A ground-state bootstrap for a spin-½ chain of period two with XX, ZX and YY terms

Each cell n ∈ ℤ has two spins ½, with Pauli matrices (Xₙ, Yₙ, Zₙ) and (X′ₙ, Y′ₙ, Z′ₙ), and

H = Σₙ [X′ₙXₙ₊₁ + 0.25 Z′ₙXₙ₊₁ + 2 YₙY′ₙ].

Without a trial state, bound ⟨Z′ₙXₙ₊₁⟩ and the energy per cell, e, in every translation-invariant ground state.

Bounds are rounded outwards (lower ones down, upper ones up). Widths and percentages come from the printed bounds.

A ground state is stationary and no local operator A can lower its energy, so ⟨[H, A]⟩ = 0 and ⟨A†[H, A]⟩ ≥ 0. For example,

[H, Xₙ] = 2i(−2ZₙY′ₙ),
[H, Zₙ] = 2i(−X′ₙ₋₁Yₙ − 0.25Z′ₙ₋₁Yₙ + 2XₙY′ₙ),
[H, X′ₙ] = 2i(−2YₙZ′ₙ + 0.25Y′ₙXₙ₊₁),
[H, Z′ₙ] = 2i(2YₙX′ₙ − Y′ₙXₙ₊₁).

A semidefinite program over locally translation-invariant density matrices on four spins (ordered 1, 1′, 2, …) gives only ⟨Z′ₙXₙ₊₁⟩ ≥ −1. Each line adds one equation, or the real part of one inequality, rescaled and with its strings translated to the origin. It was picked for its gain and brevity, from up to 12 violated ones tried at that step. Its value at the previous optimum and the program's new bound follow. Any last steps that gained almost nothing are left out.
- A = Y′₁: ⟨X′₁X₂ − 4Z′₁X₂⟩ = 0 (was 4.00), and now ⟨Z′ₙXₙ₊₁⟩ ≥ −0.243.
- A = 2X₁ + iZ₁Y′₁: ⟨20Y₁Y′₁ + 4X′₁X₂ + Z′₁X₂⟩ ≤ −16 (was −4.12), and now ⟨Z′ₙXₙ₊₁⟩ ≥ −0.186.

Starting afresh from ⟨Z′ₙXₙ₊₁⟩ ≤ 1:
- A = Y′₁: ⟨X′₁X₂ − 4Z′₁X₂⟩ = 0 (was −4.00), and now ⟨Z′ₙXₙ₊₁⟩ ≤ 0.243.
- A = Y₁Y′₁: ⟨4X′₁X₂ + Z′₁X₂⟩ ≤ 0 (was 4.12), and now ⟨Z′ₙXₙ₊₁⟩ ≤ 0.001.
- A = Z′₁ − iY₁X′₁: ⟨8Y₁Y′₁ + 4X′₁X₂ + Z′₁X₂⟩ ≤ −8 (was 0.00), and still ⟨Z′ₙXₙ₊₁⟩ ≤ 0.001.
- A = 3Y′₁ − iZ′₁X₂: ⟨16Y₁Y′₁ + 40X′₁X₂ + 9Z′₁X₂⟩ ≤ −24 (was −16.00), and now ⟨Z′ₙXₙ₊₁⟩ ≤ −0.049.

Starting afresh from e ≤ 2.251:
- A = Z₁ − iX₁Y′₁: ⟨8Y₁Y′₁ + 4X′₁X₂ + Z′₁X₂⟩ ≤ −8 (was 9.00), and now e ≤ −1.999.

The state may be averaged over complex conjugation and over the Pauli strings that commute with H, which settles many equations. With the remaining ones that fit the window (for single strings A within it), and the inequalities of all A on k adjacent spins, the bounds are as follows. Widths are those of e, relative to the estimate |e| ≈ 2.13518 from the trial state below.

spins | k | equations | ⟨Z′ₙXₙ₊₁⟩ | e | width / |e| | time
3 | 1 | 2 | −0.243 to 0.001 | −2.251 to 0.001 | 105% | 0.07 s
4 | 2 | 2 | −0.175 to −0.060 | −2.251 to −2.019 | 11% | 0.1 s
5 | 3 | 18 | −0.100 to −0.063 | −2.166 to −2.057 | 5.1% | 0.2 s
6 | 4 | 24 | −0.084 to −0.064 | −2.166 to −2.117 | 2.3% | 2 s
7 | 4 | 136 | −0.075 to −0.064 | −2.1450 to −2.129 | 0.75% | 9 s

A matrix-product state of bond dimension 16 has ⟨Z′ₙXₙ₊₁⟩ = −0.0648 and proves e ≤ −2.13518. On seven spins:

conditions | ⟨Z′ₙXₙ₊₁⟩
equations only | −0.177 to 0.177
equations, k = 1 | −0.177 to 0.001
equations, k = 2 | −0.097 to −0.062
equations, k = 3 | −0.089 to −0.063
equations, k = 4 | −0.075 to −0.064
e ≤ −2.13518 only | −0.150 to 0.003
equations, k = 4, e ≤ −2.13518 | −0.075 to −0.064

The interval from commutators, of width 0.011, is 14 times narrower than the one from the trial energy, of width 0.153. On seven spins positivity alone gives e ≥ −2.1450, and commutators add nothing to these digits. Without a trial state, the best bounds are −0.075 ≤ ⟨Z′ₙXₙ₊₁⟩ ≤ −0.064 and −2.1450 ≤ e ≤ −2.129. They come from the first table's row for seven spins. The programs' certificates are not printed.